Three protons and six neutrons in the 0g9/2 shell with a Gaussian force: bounds on the lowest I = 3/2, T = 3/2 level

Three protons and six neutrons occupy one j = 9/2 orbit, a finite basis of 20 states, as in the simplest model of ⁸⁹Tc on a ⁸⁰Zr core. In MeV,
H = −2 n₀ − 1.06 n₁ − 0.56 n₂ − 0.51 n₃ − 0.3 n₄ − 0.43 n₅ − 0.19 n₆ − 0.52 n₇ − 0.12 n₈ − 1.12 n₉,
where n_J counts the pairs of angular momentum J = 0, …, 9 (isospin 1 for even J, 0 for odd). The pair energies come, scaled and rounded, from an attraction ∝ exp(−r²/μ²) that acts only in even partial waves, with μ = 0.5 in units of the oscillator length. Bound E, the lowest of the 47 levels with total spin I = 3/2 and isospin T = 3/2.

Bounds are rounded outwards (lower ones down, upper ones up), and the certificate's collected terms down. Gaps and percentages come from the printed numbers.

⟨H⟩ depends only on the mean n_J ≥ 0, so minimizing it under any conditions that every state obeys bounds E from below. There are 9·8/2 = 36 pairs, so E ≥ 36·(−2) = −72. Written as a sum over pairs, T² fixes Y = n₀ + n₂ + n₄ + n₆ + n₈ at T(T + 1)/2 + 3·9·7/8 = 51/2. Likewise I² fixes X = 2 n₁ + 6 n₂ + 12 n₃ + 20 n₄ + 30 n₅ + 42 n₆ + 56 n₇ + 72 n₈ + 90 n₉ at I(I + 1) + 9·7·j(j + 1) = 15/4 + 6237/4 = 1563. These sum rules give −46.63, at n₀ = 203/12, n₈ = 103/12 and n₉ = 21/2.

The square of the rank-k multipole operator (k = 2, …, 9) can't be negative. Recoupled into pairs, it is G_k = 9 + 2 Σ R_k(J) n_J ≥ 0, with R_k(J) = −10(−1)^J{9/2 9/2 J; 9/2 9/2 k} (a 6j symbol). The isovector one (k ≥ 1) is G′_k = 27 + 2 (Σ_(J even) − 3 Σ_(J odd)) R_k(J) n_J ≥ 0. The SO(5) quasi-spin Casimir gives n₀ = [(9 − v)(17 − v)/4 + t(t + 1) − 15/4]/10 at seniority v and reduced isospin t. State counting allows (v, t) = (3, 3/2), (3, 1/2), (5, 3/2), (5, 1/2), (7, 3/2) and (7, 1/2), with n₀ = 21/10, 9/5, 6/5, 9/10, 1/2 and 1/5, so 1/5 ≤ n₀ ≤ 21/10.

Of these 19 inequalities the minimum violates ten. Each step imposes the violated one that raises the bound most. Only the closest runners-up are named, and bounds come from the unrounded minima.
1. Imposing n₀ ≤ 21/10 gives E ≥ −25.88, at n₀ = 21/10, n₂ = 889/55, n₈ = 398/55 and n₉ = 21/2. In its place, G₅ (which was −28) would give −31.94, G₉ (which was −25) would give −32.28 and G₇ (which was −25) would give −35.12.
2. G₉ = 9 − (92378 n₀ − 75582 n₁ + 50388 n₂ − 27132 n₃ + 11628 n₄ − 3876 n₅ + 969 n₆ − 171 n₇ + 19 n₈ − n₉)/46189 is −12.8 there. Imposing G₉ ≥ 0 gives E ≥ −23.20, at n₀ = 21/10, n₁ ≈ 4.15, n₂ ≈ 10.63, n₈ ≈ 12.77 and n₉ ≈ 6.35. In its place, G′₁ (which was −51) would give −23.59, G′₃ (which was −14) would give −24.39 and G₃ (which was −7.4) would give −25.10.
3. G₃ = 9 − (6006 n₀ + 4550 n₁ + 2093 n₂ − 555 n₃ − 2429 n₄ − 2709 n₅ − 1120 n₆ + 1568 n₇ + 2940 n₈ − 1764 n₉)/3003 is −17.7 there. Imposing G₃ ≥ 0 gives E ≥ −22.86, at n₀ = 21/10, n₁ ≈ 2.46, n₂ ≈ 7.88, n₆ ≈ 11.01, n₈ ≈ 4.51 and n₉ ≈ 8.04. In its place, G′₉ (which was −9.2) would give −22.92.
4. G′₁ = 27 − (198 n₀ − 570 n₁ + 174 n₂ − 450 n₃ + 118 n₄ − 234 n₅ + 30 n₆ + 78 n₇ − 90 n₈ + 486 n₉)/99 is −15.6 there. Imposing G′₁ ≥ 0 gives E ≥ −21.86, at n₀ = 21/10, n₁ ≈ 3.5561, n₂ ≈ 5.4063, n₆ ≈ 13.2349, n₈ ≈ 4.7588 and n₉ ≈ 6.9439. In its place, G′₂ (which was −10) would give −22.50.
5. G′₂ = 27 + (66 n₀ − 174 n₁ + 43 n₂ − 69 n₃ + n₄ + 57 n₅ − 32 n₆ + 96 n₇ − 12 n₈ − 108 n₉)/33 is −17.8 there. Imposing G′₂ ≥ 0 gives E ≥ −21.28, at n₀ = 21/10, n₁ ≈ 2.70, n₂ ≈ 4.37, n₄ ≈ 8.95, n₅ ≈ 1.25, n₈ ≈ 10.08 and n₉ ≈ 6.55. In its place, G′₉ (which was −0.84) would give −21.70.
Now all 19 hold, and G₉ is no longer tight. For a certificate, subtract the conditions with rounded multipliers, collect terms, and give all 36 pairs the lowest coefficient:
H ≥ H − 1.244 (21/10 − n₀) − 0.1432 G₃ − 0.08903 G′₁ − 0.06265 G′₂ − 0.6189 (Y − 51/2) − 0.005264 (X − 1563)
≥ 16.0130 − 1.0358 n₀ − 1.0359 n₁ − 1.0359 n₂ − 0.8734 n₃ − 1.0358 n₄ − 1.0358 n₅ − 0.9957 n₆ − 0.8522 n₇ − 1.0359 n₈ − 1.0358 n₉
≥ 16.0130 − 36·1.0359 ≥ −21.28.
Leaving out one group at a time, the linear program falls to −22.86 without the G′_k, to −22.45 without seniority and to −22.02 without the odd-rank G_k, and can spare the even-rank G_k.

Trial states in this sector bound E from above. One of greatest G₂, with n_J ≈ 1.00, 0.99, 5.07, 1.66, 5.62, 1.56, 5.14, 1.62, 8.67, 4.67, gives E ≤ −17.17. The best I = 3/2, T = 3/2 vector in 1,487 determinants (0.4 s), with n_J ≈ 1.83, 0.85, 3.17, 1.40, 6.24, 1.75, 6.41, 2.10, 7.86, 4.39, gives E ≤ −17.84. The best vector's excess of 3.44 MeV over −21.28 comes from the certificate's terms (multiplier times value in the unrounded state), led by 0.06265·13.2 for G′₂ (24%), 0.1432·4.91 for G₃ (20%), 0.08903·7.73 for G′₁ (20%), 0.1837·2.10 for n₇ (11%) and 1.244·0.273 for (21/10 − n₀) (10%).

For O of the form a†a†a† (T1) or a†a†a (T2), the three-body terms of O†O + OO† ≥ 0 cancel, which leaves 49 matrix conditions on the n_J, of size ≤ 10. Step 5 violates 30, above all T2 at rank 3/2 and isospin 1/2. That one implies −8 n₀ − 20 n₁ − 3 n₂ + 26 n₃ + 13 n₄ + 25 n₅ + 73 n₆ + 15 n₇ − 56 n₈ + 31 n₉ ≥ 0, where step 5 has −298, and this cut alone gives −21.14. With all 49, a minimum (uncertified) has n_J ≈ 2.10, 1.56, 4.42, 1.17, 5.35, 1.20, 5.00, 1.37, 8.64, 5.20.
conditions | E ≥ | gap | time
sum rules | −46.63 | 875% | <1 ms
linear program | −21.28 | 105% | 3 ms
+ T1 | −20.51 | 81% | 40 ms
+ T2 | −19.57 | 53% | 0.1 s
Gaps to the upper bound are shares of the 3.29 MeV of binding below −14.55, the mean energy of all T = 3/2 states. So −19.57 ≤ E ≤ −17.84 MeV, with the lower bound from the T2 row, whose own certificate isn't printed.

Adding ⟨H⟩ ≤ −17.84 and extremizing each n_J encloses its mean in the true lowest state.
J | linear program | + T1, T2
0 | 0.20 to 2.10 | 0.81 to 2.10
1 | 0.00 to 3.85 | 0.24 to 2.50
2 | 0.00 to 9.62 | 1.45 to 6.59
3 | 0.00 to 6.01 | 0.10 to 3.42
4 | 0.00 to 13.56 | 2.34 to 9.89
5 | 0.00 to 4.85 | 0.37 to 3.11
6 | 0.00 to 16.54 | 3.01 to 13.15
7 | 0.00 to 6.61 | 0.62 to 4.58
8 | 2.45 to 11.99 | 4.69 to 10.05
9 | 2.82 to 6.66 | 3.19 to 5.45
An average state of this isospin has n₀ = 17/30, so the lowest one has at least 1.4 times as many J = 0 pairs.